Sturmian bounds for H₆⁵⁺ as a piece of the square lattice

Nuclei 1–6, each of charge 1, are fixed in the xy plane at (0,0), (0,1), (1,0), (1,1), (2,1) and (2,2), in units of 3. An electron in ℝ³, at distances r₁, …, r₆ from them, has H = −½Δ − 1/r₁ − … − 1/r₆ in atomic units. We enclose its ground energy E.

Bounds are rounded outwards (lower ones down, upper ones up), and the ratios Mv/v up for E's lower bound and down for its upper one. Gaps and percentages of −E come from the printed bounds.

The point group is Cs, and no two sites are equivalent. The table gives the distances Rᵢⱼ, the potential of the other charges Zⱼ, and ⟨H⟩ (rounded up) in each nucleus's own 1s orbital. Distances, overlaps and matrices are shown rounded, but used unrounded.
site | to 1 | to 2 | to 3 | to 4 | to 5 | to 6 | Σ Zⱼ/Rᵢⱼ | 1s energy
1 | 0 | 3 | 3 | 4.24 | 6.71 | 8.49 | 1.17 | −1.66
2 | 3 | 0 | 4.24 | 3 | 6 | 6.71 | 1.22 | −1.71
3 | 3 | 4.24 | 0 | 3 | 4.24 | 6.71 | 1.29 | −1.78
4 | 4.24 | 3 | 3 | 0 | 3 | 4.24 | 1.47 | −1.96
5 | 6.71 | 6 | 4.24 | 3 | 0 | 3 | 1.22 | −1.71
6 | 8.49 | 6.71 | 6.71 | 4.24 | 3 | 0 | 0.985 | −1.48
Site 4 gives E ≤ −1.96, and merging all 6 units of charge gives E ≥ −18.

In the inner product of −½Δ + k²/2, k/rᵢ = Σₙ Pᵢₙ/n, where Pᵢₙ projects on the n² Sturmians of shell n about site i (hydrogen orbitals, all with exponent k). So H ≥ −k²/2 exactly when K = Σ ZᵢPᵢₙ/n is at most k (Birman–Schwinger). Past shell N, replacing 1/n by 1/(N+1) raises K and gives a lower bound on E, while replacing it by 0 gives an upper bound. As Σₙ Pᵢₙ = 1, either leaves a finite matrix.

For N = 1, K ≤ 3 + ½Σ ZᵢPᵢ₁, and that sum's nonzero eigenvalues are those of Mᵢⱼ = S(Rᵢⱼ)Zⱼ, with the overlap S(R) = (1+kR)e^(−kR). For a positive v, the top one lies between the least and greatest (Mv)ᵢ/vᵢ (Collatz–Wielandt). At k = 3.55, S(3) = 0.00028 and the rest are under 0.0005. With v = 1 the greatest ratio is 1.001. So K ≤ 3 + 1.001/2 ≤ 3.55, and E ≥ −6.30125.
For the upper bound, K ≥ Σ ZᵢPᵢ₁. At k = 1.25, S(3) = 0.112, S(4.24) = 0.031, S(6) = 0.0047, S(6.71) = 0.0021 and the rest are under 0.0005. Here are M and a v:
M | 1 | 2 | 3 | 4 | 5 | 6 | v | Mv/v
1 | 1 | 0.112 | 0.112 | 0.031 | 0.002 | <0.001 | 4 | 1.264
2 | 0.112 | 1 | 0.031 | 0.112 | 0.005 | 0.002 | 4 | 1.287
3 | 0.112 | 0.031 | 1 | 0.112 | 0.031 | 0.002 | 4 | 1.307
4 | 0.031 | 0.112 | 0.112 | 1 | 0.112 | 0.031 | 5 | 1.283
5 | 0.002 | 0.005 | 0.031 | 0.112 | 1 | 0.112 | 3 | 1.311
6 | <0.001 | 0.002 | 0.002 | 0.031 | 0.112 | 1 | 2 | 1.255
So K reaches 1.255 ≥ 1.25, and E ≤ −0.78125.

More shells, with k tuned, give these bounds in interval arithmetic. Only functions invariant under Cs are needed, as the ground state is positive.
N | functions | tail 6/(N+1) | lower | upper | gap/(−E) | time
1 | 6 | 3 | −6.13 | −0.80 | 264% | 70 ms
2 | 24 | 2 | −3.57 | −1.09 | 123% | 60 ms
3 | 60 | 3/2 | −2.60 | −1.42 | 58% | 50 ms
4 | 120 | 6/5 | −2.24 | −1.66 | 29% | 70 ms
6 | 336 | 6/7 | −2.08 | −1.93 | 7.4% | 0.2 s
8 | 720 | 2/3 | −2.046 | −2.004 | 2.1% | 1.1 s
11 | 1716 | 1/2 | −2.037 | −2.021 | 0.79% | 5.8 s
From N = 6 to 11 the gap falls like N^−3.7. The upper bound passes site 4's −1.96 by N = 8. An uncertified Ritz calculation in 294 Gaussians gives −2.030.

A cut only misprices the weight beyond it. Here, uncertified, are the N = 11 trial state's weights ⟨Pᵢₙ⟩ in percent, the Gaussians' ⟨1/rᵢ⟩ = −∂E/∂Zᵢ, and the same derivative of the N = 2 lower bound.
site | n=1 | 2 | 3 | 4 | 5 | 6 | 7 | 8 | n>8 | ⟨1/rᵢ⟩ | at N=2
1 | 2.3 | 5.3 | 13.2 | 22.9 | 23.9 | 15.6 | 7.7 | 3.3 | 5.8 | 0.301 | 1.17
2 | 5.0 | 9.9 | 20.7 | 29.3 | 21.6 | 7.1 | 1.9 | 1.2 | 3.3 | 0.374 | 1.22
3 | 10.0 | 15.1 | 24.3 | 27.6 | 15.1 | 3.1 | 1.5 | 0.8 | 2.5 | 0.453 | 1.24
4 | 43.8 | 28.9 | 14.8 | 7.6 | 3.0 | 0.6 | 0.4 | 0.2 | 0.7 | 0.818 | 1.43
5 | 3.2 | 6.7 | 16.2 | 27.6 | 25.2 | 11.5 | 3.8 | 1.8 | 4.0 | 0.330 | 1.06
6 | 0.1 | 0.7 | 3.2 | 10.1 | 20.1 | 25.3 | 19.8 | 9.9 | 10.8 | 0.211 | 0.920
So ⟨−½Δ⟩ ≈ −2.030 + 0.301 + 0.374 + 0.453 + 0.818 + 0.330 + 0.211 ≈ 0.46. Cutting only some sites from 8 shells to 2 drops the lower bound from −2.046 to −2.283 for {6} (12% of −E), −2.237 for {1} (9.5%), −2.214 for {5} (8.3%), −2.188 for {2} (7.0%), −2.159 for {3} (5.6%) and −2.092 for {4} (2.3%).

Changing the charge of {4}, at N = 8:
charge | E
0.25 | [−1.674, −1.608]
0.5 | [−1.767, −1.708]
0.75 | [−1.880, −1.834]
1 | [−2.046, −2.004]
1.25 | [−2.309, −2.234]
1.5 | [−2.67, −2.52]
E is concave in it, with slope −⟨1/r₄⟩. So the chords from 1 to 0.75 and 1.25 prove 0.49 ≤ ⟨1/r₄⟩ ≤ 1.22.